The lowest energy per electron in the pair-hopping model on a chain with hexagons and four sites per cell

Spin-½ electrons move on an infinite one-dimensional lattice with sites A, B, C and D in each cell. Each cell's bonds, with the far end's cell offset in brackets, are of five types:
  α: A–C
  β: A–D
  γ: B–D
  δ: B–B(1)
  ζ: C–D(1), D–C(1)
Coordination numbers are 2 for A, 3 for B and C, and 4 for D.

  H = Σ_bonds [−t T_ij − W P_ij] + Σ_sites U d_i,

with T_ij = Σ_σ (c†_iσ c_jσ + h.c.), n_i = n_i↑ + n_i↓, d_i = n_i↑ n_i↓ and P_ij = c†_i↑ c†_i↓ c_j↓ c_j↑ + h.c. Here t = 1, W = −2 and U = 4. What is the least x = x_c for which H + xN ≥ 0 at every electron number N? Then −x_c is the infimum of the energy per electron.

Bounds are rounded outwards (lower ones down, upper ones up), and Lanczos's values of Δ up; a tiny safety margin can shift even round values. Percentages come from the printed bounds.

A lower bound on x_c. A pair of energy Δ shows that x_c ≥ −Δ/2. At wave number k the one-electron levels solve ε⁴ + (2 cos k)ε³ − (5 + 2 cos 2k)ε² − (6 cos k + 2 cos 3k)ε + 5 + 4 cos 2k = 0. Apply c†_B↑ c†_B↓ + c†_C↑ c†_C↓ + 2 c†_D↑ c†_D↓, summed over the cells R with phase exp(ikR) at k = 0, to the empty lattice. Lanczos's recursion from this state has the diagonal elements 26/3, 338/159, ≈−0.14543, ≈−0.90279, ≈0.34900 and squared couplings 212/9, 53553/5618, ≈10.129, ≈10.333. Numbers marked ≈ are rounded from exact fractions, which the later steps use. Two vectors give Δ = 286/53 − √(270400/25281 + 212/9) ≤ −0.4562, and further ones −3.1010, −4.6979 and −5.4408.
A larger basis has every configuration, up to translation, that H reaches in a few steps from a pair within one site. With 140 of them, the lowest Δ is about −5.863 at k = 0, −5.759 at π/6, −5.460 at π/3, −5.004 at π/2, −4.578 at 2π/3, −4.891 at 5π/6 and −5.002 at π. At k = 0 the proved bounds are:
steps | configurations | x_c is at least
1 | 16 | 0.9219
2 | 42 | 1.7774
3 | 76 | 2.6257
4 | 108 | 2.8323
6 | 172 | 2.9837
9 | 268 | 3.0558
12 | 364 | 3.0833
One electron at k = 0 has energy at most −3.1259, so x_c ≥ 3.1259, which is better.

An upper bound. Spread the terms of one cell of H + xN over equivalent places in a cluster operator h, or in several (I, II, …). The whole is then a positive sum of symmetric copies of these, so if the empty state is lowest in each, it is an exact ground state. The table has the least x for which this was proved, with each type of term's total shared equally and with the shares optimized. In equal sharing, each of several clusters counts once for every symmetric copy that it has per cell. Sites are named by position, so B1 is site B of cell 1.
row | sites | bonds | equal weights | optimized | excess over 3.1259 | seconds
(a) | A0 B0 D0; A0 C0 D1; B0 D0 B1 | 1β 1γ; 1α 1ζ; 1γ 1δ | 4.217 | 3.126 | 0.0032% | 0.2
(b) | A0 C0 D0; B0 D0 B1; A0 C0 D1 | 1α 1β; 1γ 1δ; 1α 1ζ | 4.001 | 3.126 | 0.0032% | 0.1
(c) | A0 B0 C0 D0; B0 C0 B1 D1 | 1α 1β 1γ; 1γ 1δ 1ζ | 3.517 | 3.126 | 0.0032% | 0.1
(d) | A0 C0 D0 D1; B0 B1 D1 B2 | 1α 1β 1ζ; 1γ 2δ | 4.416 | 3.126 | 0.0032% | 0.1
(e) | A0 B0 C0 D0 B1; A0 B0 C0 D0 C1 | 1α 1β 1γ 1δ; 1α 1β 1γ 1ζ | 5.154 | 3.126 | 0.0032% | 0.2
(f) | A0 B0 C0 D0 C1; B0 B1 D1 B2 B3 | 1α 1β 1γ 1ζ; 1γ 3δ | 4.552 | 3.126 | 0.0032% | 0.2
(g) | A0 B0 C0 D0 B1 D1 | 1α 1β 2γ 1δ 1ζ | 3.327 | 3.126 | 0.0032% | 0.2
(h) | A0 B0 C0 D0 B1 C1 | 1α 1β 1γ 1δ 1ζ | 3.490 | 3.126 | 0.0032% | 0.2
(i) | A0 B0 C0 D0 A1 B1 D1 | 1α 2β 2γ 1δ 1ζ | 3.534 | 3.126 | 0.0032% | 1
(j) | B0 C0 A1 B1 C1 D1 C2 | 1α 1β 1γ 1δ 2ζ | 3.257 | 3.126 | 0.0032% | 0.6
(k) | B0 C0 A1 B1 C1 D1 B2 C2 | 1α 1β 1γ 2δ 2ζ | 3.480 | 3.126 | 0.0032% | 4

Row (d), with sites numbered from 1 as listed, has bonds α 12, β 13, ζ 24 in I and γ 23, δ 12 24 in II. At x = 3.13, take
  h on I = −T_12 − T_13 − 2 T_24 + 2 P_12 + 2 P_13 + 4 P_24 + 4 d_1 + 4 d_2 + 1.6 d_3 + 1.6 d_4 + 3.13 n_1 + 3.13 n_2 + 0.586 n_3 + 1.655 n_4.
  h on II = −T_23 − (T_12 + T_24)/2 + 2 P_23 + 2(P_12 + P_24)/2 + 2.667(d_1 + d_4)/2 + 1.333 d_2 + 0.8 d_3 + 1.003(n_1 + n_4)/2 + 2.127 n_2 + 0.889 n_3.
With 1, 2, … electrons the lowest levels are all positive: about 0.002, 0.33, 1.75, 3.41, 7.14, 12.24, 19.58, 28.20 on I; 0.001, 0.30, 0.99, 2.04, 3.58, 5.26, 8.74, 12.84 on II. So x_c ≤ 3.13. The table's 3.126 has a separate certificate, not shown, with less rounded coefficients.

Once optimized, all rows tie, and equal weights reach only 3.257. Result: 3.1259 ≤ x_c ≤ 3.126. So no larger complex can lie more than 0.0001 per electron below the best of the trial states. The upper bound comes from the separate certificate for row (d).